Effective mass along ∇x from the ground state's density, in a body-centred tetragonal lattice with space group I4̄c2

In the infinite continuum, H = −∇² + (∇²√ρ)/√ρ has ground state √ρ, where

ρ = 1 + 0.5 C₁ + 0.25 C₂
C₁ = sin 2x sin y cos z − sin x sin 2y cos z
C₂ = sin 2x sin y sin z + sin x sin 2y sin z

The coordinates are the phases of the reciprocal basis vectors, in which ∇² = ∂x² + ∂y² + 1.5∂z². For small k along ∇x the lowest band is φ|k|². Bound φ = m/m*, which is also a mean-field condensate's superfluid fraction at this density.

Bounds and percentage ranges are rounded outwards (lower limits down, upper ones up). Percentages come from the printed numbers.

For periodic u, the state √ρ exp(iκ(x + u)) has energy κ²J, where J = ⟨ρ|∇(x + u)|²⟩ is a mean over the cell. The best u is exact to order κ², so φ = min J. Subdividing the cell proves 0.23 ≤ ρ ≤ 1.77, so φ ≥ 0.23. By Cauchy–Schwarz, any conserved current also gives a lower bound. A uniform one gives φ ≥ 1/⟨1/ρ⟩ ≥ 0.90, and straight streamlines (Leggett) the mean of each line's harmonic mean, φ ≥ 0.90. At fixed x, ρ averages to 1, so no u(x) improves on φ ≤ 1.

Any u has a residual r = ∇·ρ∇(x + u), and correcting it would lower J by exactly ⟨r (−∇·ρ∇)⁻¹ r⟩. Replacing ρ there by its extremes puts the minimum between J − R/0.23 and J − R/1.77, where R = ⟨r (−∇²)⁻¹ r⟩. These 28 waves are needed, with −∇²f = tf:

wave | t | mean square
f₁ = cos 2x sin y sin z | 6.5 | 1/8
f₂ = cos 2x sin y cos z | 6.5 | 1/8
f₃ = cos x sin 2y sin z | 6.5 | 1/8
f₄ = cos x sin 2y cos z | 6.5 | 1/8
f₅ = sin x cos y | 2 | 1/4
f₆ = sin 2x | 4 | 1/2
f₇ = sin x cos y sin 2z | 8 | 1/8
f₈ = sin x cos y cos 2z | 8 | 1/8
f₉ = sin 3x cos y | 10 | 1/4
f₁₀ = sin 2x sin 2z | 10 | 1/4
f₁₁ = sin 2x cos 2z | 10 | 1/4
f₁₂ = sin x cos 3y | 10 | 1/4
f₁₃ = sin 4x | 16 | 1/2
f₁₄ = sin 3x cos y sin 2z | 16 | 1/8
f₁₅ = sin 3x cos y cos 2z | 16 | 1/8
f₁₆ = sin x cos 3y sin 2z | 16 | 1/8
f₁₇ = sin x cos 3y cos 2z | 16 | 1/8
f₁₈ = sin 3x cos 3y | 18 | 1/4
f₁₉ = sin 4x cos 2y | 20 | 1/4
f₂₀ = sin 2x cos 4y | 20 | 1/4
f₂₁ = sin 4x sin 2z | 22 | 1/4
f₂₂ = sin 4x cos 2z | 22 | 1/4
f₂₃ = sin 3x cos 3y sin 2z | 24 | 1/8
f₂₄ = sin 3x cos 3y cos 2z | 24 | 1/8
f₂₅ = sin 4x cos 2y sin 2z | 26 | 1/8
f₂₆ = sin 4x cos 2y cos 2z | 26 | 1/8
f₂₇ = sin 2x cos 4y sin 2z | 26 | 1/8
f₂₈ = sin 2x cos 4y cos 2z | 26 | 1/8

∇x·∇C₁ = 2 f₂ − f₄ and ∇x·∇C₂ = 2 f₁ + f₃. So u = 0 has r = 0.5 f₁ + f₂ + 0.25 f₃ − 0.5 f₄ and R = 0.5²×(1/8)/6.5 + 1²×(1/8)/6.5 + 0.25²×(1/8)/6.5 + 0.5²×(1/8)/6.5 ≈ 0.030048, giving 0.869 ≤ φ ≤ 0.984, which gains nothing from below. Next vary u in f₁, f₂, f₃ and f₄.

−∇·(C₁∇f₁) = (1/2) f₇ − f₁₄ − f₁₆ + (11/8) f₂₁ + (3/2) f₂₃ − (13/8) f₂₅
−∇·(C₂∇f₁) = −(1/8) f₅ + (1/2) f₈ + (5/8) f₉ + (5/8) f₁₂ + f₁₃ − f₁₅ − f₁₇ − (9/8) f₁₈ − (5/4) f₁₉ − (11/8) f₂₂ + (3/2) f₂₄ + (13/8) f₂₆
−∇·(C₁∇f₂) = (1/8) f₅ + (1/2) f₈ − (5/8) f₉ − (5/8) f₁₂ + f₁₃ − f₁₅ − f₁₇ + (9/8) f₁₈ − (5/4) f₁₉ + (11/8) f₂₂ + (3/2) f₂₄ − (13/8) f₂₆
−∇·(C₂∇f₂) = −(1/2) f₇ + f₁₄ + f₁₆ + (11/8) f₂₁ − (3/2) f₂₃ − (13/8) f₂₅
−∇·(C₁∇f₃) = (1/2) f₇ − (5/8) f₁₀ + f₁₄ − f₁₆ − (3/2) f₂₃ + (13/8) f₂₇
−∇·(C₂∇f₃) = (1/8) f₅ + (1/4) f₆ − (1/2) f₈ + (5/8) f₉ − (5/8) f₁₁ − (5/8) f₁₂ − f₁₅ + f₁₇ − (9/8) f₁₈ − (5/4) f₂₀ + (3/2) f₂₄ + (13/8) f₂₈
−∇·(C₁∇f₄) = (1/8) f₅ − (1/4) f₆ + (1/2) f₈ + (5/8) f₉ − (5/8) f₁₁ − (5/8) f₁₂ + f₁₅ − f₁₇ − (9/8) f₁₈ + (5/4) f₂₀ − (3/2) f₂₄ + (13/8) f₂₈
−∇·(C₂∇f₄) = (1/2) f₇ + (5/8) f₁₀ + f₁₄ − f₁₆ − (3/2) f₂₃ − (13/8) f₂₇

With coefficients c₁, c₂, c₃ and c₄, J = 1 − 0.125 c₁ − 0.25 c₂ − 0.0625 c₃ + 0.125 c₄ + 0.8125 c₁² + 0.8125 c₂² + 0.8125 c₃² + 0.8125 c₄². Near its minimum, u = 0.08 f₁ + 0.15 f₂ + 0.04 f₃ − 0.08 f₄ has J ≈ 0.96998 and
r = −0.02 f₁ + 0.025 f₂ − 0.01 f₃ + 0.02 f₄ − 0.003125 f₅ − 0.0125 f₆ − 0.00125 f₇ − 0.0225 f₈ + 0.053125 f₉ + 0.025 f₁₀ − 0.01875 f₁₁ + 0.015625 f₁₂ − 0.095 f₁₃ + 0.0025 f₁₄ + 0.145 f₁₅ + 0.0025 f₁₆ + 0.045 f₁₇ − 0.095625 f₁₈ + 0.11875 f₁₉ + 0.0625 f₂₀ − 0.1065625 f₂₁ − 0.075625 f₂₂ − 0.00375 f₂₃ − 0.2175 f₂₄ + 0.1259375 f₂₅ + 0.089375 f₂₆ − 0.065 f₂₇ + 0.04875 f₂₈.
Then R ≈ 0.00156 (its largest parts being 18% from f₁₃, 16% from f₂₄ and 11% from f₁₉), so 0.9631 ≤ φ ≤ 0.9691. The best u has the symmetry of ∇x·∇ρ, and all such waves up to a cutoff give:

symmetrized waves in u | J ≤ | φ ≥ | φ ≤ | width/(1 − φ) | time
8 with t ≤ 6.5 | 0.9700 | 0.9632 | 0.9691 | 18% | 1 ms
19 with t ≤ 14 | 0.9699 | 0.9635 | 0.9691 | 18% | 1 ms
43 with t ≤ 22 | 0.9688 | 0.9664 | 0.9685 | 6.6% | 2 ms
103 with t ≤ 38.5 | 0.96818 | 0.96788 | 0.96815 | 0.85% | 3 ms
227 with t ≤ 64 | 0.968098 | 0.968062 | 0.968094 | 0.10% | 10 ms
484 with t ≤ 106 | 0.9680872 | 0.9680838 | 0.9680868 | 0.0094% | 22 ms

So 1.0329652 ≤ m*/m ≤ 1.0329685. Second order in ρ − 1 gives 1 − 0.030048, which is provably too high, by 5.8% to 5.9% of 1 − φ. Along ∇z, φ lies in [0.9810, 0.9811], so that direction is lighter.

Changing the modulation gives:

ρ | second order | certified φ
1 + 0.25 C₁ + 0.125 C₂ | 0.9925 | [0.9923, 0.9924]
1 + 0.25 C₂ | 0.9940 | [0.9939, 0.9940]
1 + 0.5 C₁ | 0.9760 | [0.9744, 0.9745]